Electron capture from Li²⁺ (n = 3) into O⁷⁺ (n = 7)

An electron in ℝ³ has H = −½Δ − 8/r_A − 3/r_B in atomic units, with A and B fixed R apart. In ξ = (r_A+r_B)/R and η = (r_B−r_A)/R, the level 9lσ of OLi¹⁰⁺ has axial angular momentum m = 0, no node in ξ and 8 nodes in η, and 10mσ has one more in η (the names are those of the united atom). How close do their energies E come for 25 ≤ R ≤ 40?

Bounds are rounded outwards (lower ones down, upper ones up). Percentages and the tables' bounds on the gap come from the printed numbers.

A's n = 7 parabolic state with n₁ = 0, n₂ = 6 has E ≈ −32/49 − 3/R − 189/(8R²) − 3087/(16R³), and B's n = 3 state with n₂ = 2 has E ≈ −1/2 − 8/R − 24/R² − 64/R³. To order 1/R these uncertified curves meet at 5/(15/98) = 32.7, and with all their terms at 31.9. Their combinations have 6 + 2 = 8 or 9 nodes in η.

With E = −2p²/R², 2r_Ar_B(H−E) is the sum of X = −∂(ξ²−1)∂ + p²(ξ²−1) − 11Rξ on ξ > 1 and Y = −∂(1−η²)∂ + p²(1−η²) − 5Rη on |η| < 1. Both levels use X's lowest eigenvalue α, with Y's ninth or tenth β. Those never coincide, so 9lσ and 10mσ can't cross. As α + β grows with p and vanishes at a level, the level is above a trial energy exactly when α + β > 0 there. On Laguerre and Legendre series, X and Y are diagonal plus a sum of squares. Dropping the squares beyond a cut gives exact floors under α and β, and zeroing the coefficients beyond it gives ceilings.
At R = 31.522 and p = 19.7013, 9lσ has α ≤ −316.078 and β ≤ 316.075, so α + β ≤ −0.003, and 10mσ has α ≥ −316.079 and β ≥ 316.085, so α + β ≥ 0.006. In Y, 388.1(1−η²) − 157.6η crests at η = −0.20 with the value 404.1, 88.0 above 9lσ's β ≈ 316.1, so the electron has to tunnel from B to A.

At 31.522, cuts at N Laguerre and L Legendre terms give:
N | L | 9lσ | 10mσ | apart by at least | time
2 | 21 | [−1.07, −0.78] | [−0.82, −0.75] | overlap | 20 ms
2 | 24 | [−0.798, −0.781] | [−0.791, −0.778] | overlap | 20 ms
3 | 27 | [−0.78158, −0.78125] | [−0.78129, −0.78117] | overlap | 20 ms
3 | 30 | [−0.781303, −0.781271] | [−0.781256, −0.781226] | 0.000015 | 20 ms
4 | 30 | [−0.7812748, −0.7812728] | [−0.7812292, −0.7812273] | 0.0000436 | 20 ms
4 | 33 | [−0.7812733, −0.7812730] | [−0.7812278, −0.7812275] | 0.0000452 | 20 ms

From 25 to 40 the two trade places. The last column has each one's probability (uncertified) of being on B's side of the crest in Y's potential.
R | 9lσ | 10mσ | gap ≤ | on B
25 | [−0.867, −0.866] | [−0.834, −0.833] | 0.034 | 0.99, 0.01
31.5 | [−0.78148, −0.78147] | [−0.78137, −0.78136] | 0.00012 | 0.95, 0.05
31.515 | [−0.781333, −0.781332] | [−0.781278, −0.781277] | 5.6×10⁻⁵ | 0.78, 0.22
31.522 | [−0.78127311, −0.78127310] | [−0.78122760, −0.78122759] | 4.56×10⁻⁵ | 0.50, 0.50
31.53 | [−0.781217, −0.781216] | [−0.781160, −0.781159] | 5.8×10⁻⁵ | 0.20, 0.80
31.55 | [−0.78110, −0.78109] | [−0.78097, −0.78096] | 0.00014 | 0.03, 0.97
40 | [−0.747, −0.746] | [−0.717, −0.716] | 0.031 | <0.01, >0.99

A table says nothing between its rows, but the product RE falls as R grows, by the virial theorem. So on a stretch [x, y] the gap is at least (y × 10mσ's floor at y − x × 9lσ's ceiling at x)/y. For instance,
on [38.5, 40], (38.5×0.751 − 40×0.717)/40 ≥ 0.00583;
on [37.3, 38.5], (37.3×0.755 − 38.5×0.726)/38.5 ≥ 0.00546;
on [36.3, 37.3], (36.3×0.759 − 37.3×0.734)/37.3 ≥ 0.00465;
on [31.52241, 31.52314], (31.52241×0.781269 − 31.52314×0.781219)/31.52314 ≥ 3.19×10⁻⁵;
on [31.52169, 31.52241], (31.52169×0.781275 − 31.52241×0.781225)/31.52241 ≥ 3.21×10⁻⁵;
on [31.52096, 31.52169], (31.52096×0.781281 − 31.52169×0.78123)/31.52169 ≥ 3.29×10⁻⁵;
on [25.6, 26.69], (25.6×0.856 − 26.69×0.816)/26.69 ≥ 0.00504;
on [25, 25.6], (25×0.866 − 25.6×0.827)/25.6 ≥ 0.0187.
92 stretches prove a gap of at least 3.00×10⁻⁵, 138 stretches (4.5 s) prove 4.20×10⁻⁵, and 236 stretches (7.3 s) prove 4.48×10⁻⁵. So the least gap is in [4.48×10⁻⁵, 4.56×10⁻⁵], which fixes it to 1.8%; its top end is 0.0091% of Li²⁺'s n = 3 binding energy.

The slopes of the two series differ by 5/R² + 0.75/R³ − 387/R⁴ = 0.00467 at R = 31.5. With that, Landau–Zener theory (no bound) gives even odds of capture in one passage at the radial speed π(4.56×10⁻⁵)²/(2 ln 2 × 0.00467) = 1.0×10⁻⁶.